The zero-point energy of springs on an open chain of five sites

Each site has a position x and a momentum p = −i∂/∂x. Enclose the lowest eigenvalue E₀ of
  (a) 2H = Σ pᵢ² + 3x₁² + x₂² + x₃² + x₄² + x₅² + (x₁ − x₂)² + 2(x₂ − x₃)² + (x₃ − x₄)² + (x₄ − x₅)²
  (b) 2H = Σ pᵢ² + 4x₁² + 4x₂² + 4x₃² + 4x₄² + 4x₅² + (x₁ − x₂)² + (x₂ − x₃)² + (x₃ − x₄)² + (x₄ − x₅)²
  (c) 2H = Σ pᵢ² + 4x₁² + 4x₂² + x₃² + 4x₄² + 4x₅² + 3(x₁ − x₂)² + (x₂ − x₃)² + (x₃ − x₄)² + 3(x₄ − x₅)²

Bounds are rounded outwards (lower ones down, upper ones up), and the rounded matrix W has its diagonal lowered where the proof needs it. Percentages come from the rounded numbers as printed.

(a) The potential is xᵀKx/2, with K = [[4, −1, 0, 0, 0], [−1, 4, −2, 0, 0], [0, −2, 4, −1, 0], [0, 0, −1, 3, −1], [0, 0, 0, −1, 2]]. Dropping the springs gives E₀ ≥ 2 + √3/2 ≥ 2.8660, and a product of Gaussians gives E₀ ≤ ½Σ√Kᵢᵢ = 3 + √2/2 + √3/2 ≤ 4.5732. The exact answer is ½ tr √K, so let W be a rounded, symmetric √K. With A = ∇ + Wx and R = K − W², 2H = A†·A + ΣWᵢᵢ + xᵀRx. If R is diagonally dominant then R ⪰ 0, and ½ tr W is a lower bound. The energy of the state exp(−xᵀWx/2) exceeds that by ¼ tr(RW⁻¹), which is at most (tr R)/(4w) if W ⪰ w > 0.

Take W = [[1.9, −0.3, 0, 0, 0], [−0.3, 1.7, −0.5, 0, 0], [0, −0.5, 1.7, −0.3, 0], [0, 0, −0.3, 1.5, −0.3], [0, 0, 0, −0.3, 1.2]].
Then R = [[0.3, 0.08, −0.15, 0, 0], [0.08, 0.77, −0.3, −0.15, 0], [−0.15, −0.3, 0.77, −0.04, −0.09], [0, −0.15, −0.04, 0.57, −0.19], [0, 0, −0.09, −0.19, 0.47]], whose diagonal dominates by 0.07, 0.24, 0.19, 0.19, 0.19. So E₀ ≥ 4. Gershgorin's discs give w = 0.9, and E₀ ≤ 4 + 2.88/(4·0.9) = 4.8, which does not improve on the earlier upper bound.

Take W = [[1.9, −0.25, −0.05, 0, 0], [−0.25, 1.85, −0.55, −0.05, 0], [−0.05, −0.55, 1.85, −0.3, −0.05], [0, −0.05, −0.3, 1.6, −0.35], [0, 0, −0.05, −0.35, 1.3]].
Then R = [[0.325, −0.09, 0.05, −0.0275, −0.0025], [−0.09, 0.21, 0.0075, 0.0075, −0.045], [0.05, 0.0075, 0.18, −0.01, 0.0525], [−0.0275, 0.0075, −0.01, 0.225, 0], [−0.0025, −0.045, 0.0525, 0, 0.185]], whose diagonal dominates by 0.155, 0.06, 0.06, 0.18, 0.085. So E₀ ≥ 4.25. Gershgorin's discs give w = 0.9, and E₀ ≤ 4.25 + 1.125/(4·0.9) = 4.5625.

Hence 4.25 ≤ E₀ ≤ 4.5625, a gap of 18% of the upper bound on what the springs add (4.5625 − 2.866 = 1.6965). Numerically (uncertified) E₀ ≈ 4.4241, so the lower bound has 56% of the slack.

(b) Now K = [[5, −1, 0, 0, 0], [−1, 6, −1, 0, 0], [0, −1, 6, −1, 0], [0, 0, −1, 6, −1], [0, 0, 0, −1, 5]]. Without springs, E₀ ≥ 5, and a product of Gaussians gives E₀ ≤ ½Σ√Kᵢᵢ = √5 + 3√6/2 ≤ 5.9104.

Take W = [[2.2, −0.2, 0, 0, 0], [−0.2, 2.4, −0.2, 0, 0], [0, −0.2, 2.4, −0.2, 0], [0, 0, −0.2, 2.4, −0.2], [0, 0, 0, −0.2, 2.2]].
Then R = [[0.12, −0.08, −0.04, 0, 0], [−0.08, 0.16, −0.04, −0.04, 0], [−0.04, −0.04, 0.16, −0.04, −0.04], [0, −0.04, −0.04, 0.16, −0.08], [0, 0, −0.04, −0.08, 0.12]], whose diagonal dominates by 0, 0, 0, 0, 0. So E₀ ≥ 5.8. Gershgorin's discs give w = 2, and E₀ ≤ 5.8 + 0.72/(4·2) = 5.89.

Hence 5.8 ≤ E₀ ≤ 5.89, a gap of 10% of the upper bound on what the springs add (5.89 − 5 = 0.89). Numerically E₀ ≈ 5.8729, so the lower bound has 81% of the slack.

(c) Now K = [[7, −3, 0, 0, 0], [−3, 8, −1, 0, 0], [0, −1, 3, −1, 0], [0, 0, −1, 8, −3], [0, 0, 0, −3, 7]]. Without springs, E₀ ≥ 9/2 = 4.5, and a product of Gaussians gives E₀ ≤ ½Σ√Kᵢᵢ = 2√2 + √3/2 + √7 ≤ 6.3403.

Take W = [[2.5, −0.6, 0, 0, 0], [−0.6, 2.6, −0.2, 0, 0], [0, −0.2, 1.5, −0.2, 0], [0, 0, −0.2, 2.6, −0.6], [0, 0, 0, −0.6, 2.5]].
Then R = [[0.39, 0.06, −0.12, 0, 0], [0.06, 0.84, −0.18, −0.04, 0], [−0.12, −0.18, 0.67, −0.18, −0.12], [0, −0.04, −0.18, 0.84, 0.06], [0, 0, −0.12, 0.06, 0.39]], whose diagonal dominates by 0.21, 0.56, 0.07, 0.56, 0.21. So E₀ ≥ 5.85. Gershgorin's discs give w = 1.1, and E₀ ≤ 5.85 + 3.13/(4·1.1) = 2887/440 ≤ 6.5614, which does not improve on the earlier upper bound.

Take W = [[2.56, −0.56, −0.04, 0, 0], [−0.56, 2.72, −0.22, 0, 0], [−0.04, −0.22, 1.62, −0.22, −0.04], [0, 0, −0.22, 2.72, −0.56], [0, 0, −0.04, −0.56, 2.56]].
Then R = [[0.1312, −0.052, 0.044, −0.0088, −0.0016], [−0.052, 0.2396, −0.0676, −0.0484, −0.0088], [0.044, −0.0676, 0.2756, −0.0676, 0.044], [−0.0088, −0.0484, −0.0676, 0.2396, −0.052], [−0.0016, −0.0088, 0.044, −0.052, 0.1312]], whose diagonal dominates by 0.0248, 0.0628, 0.0524, 0.0628, 0.0248. So E₀ ≥ 6.09. Gershgorin's discs give w = 1.1, and E₀ ≤ 6.09 + 1.0172/(4·1.1) ≤ 6.3212.

Hence 6.09 ≤ E₀ ≤ 6.3212, a gap of 13% of the upper bound on what the springs add (6.3212 − 4.5 = 1.8212). Numerically E₀ ≈ 6.1982, so the upper bound has 53% of the slack.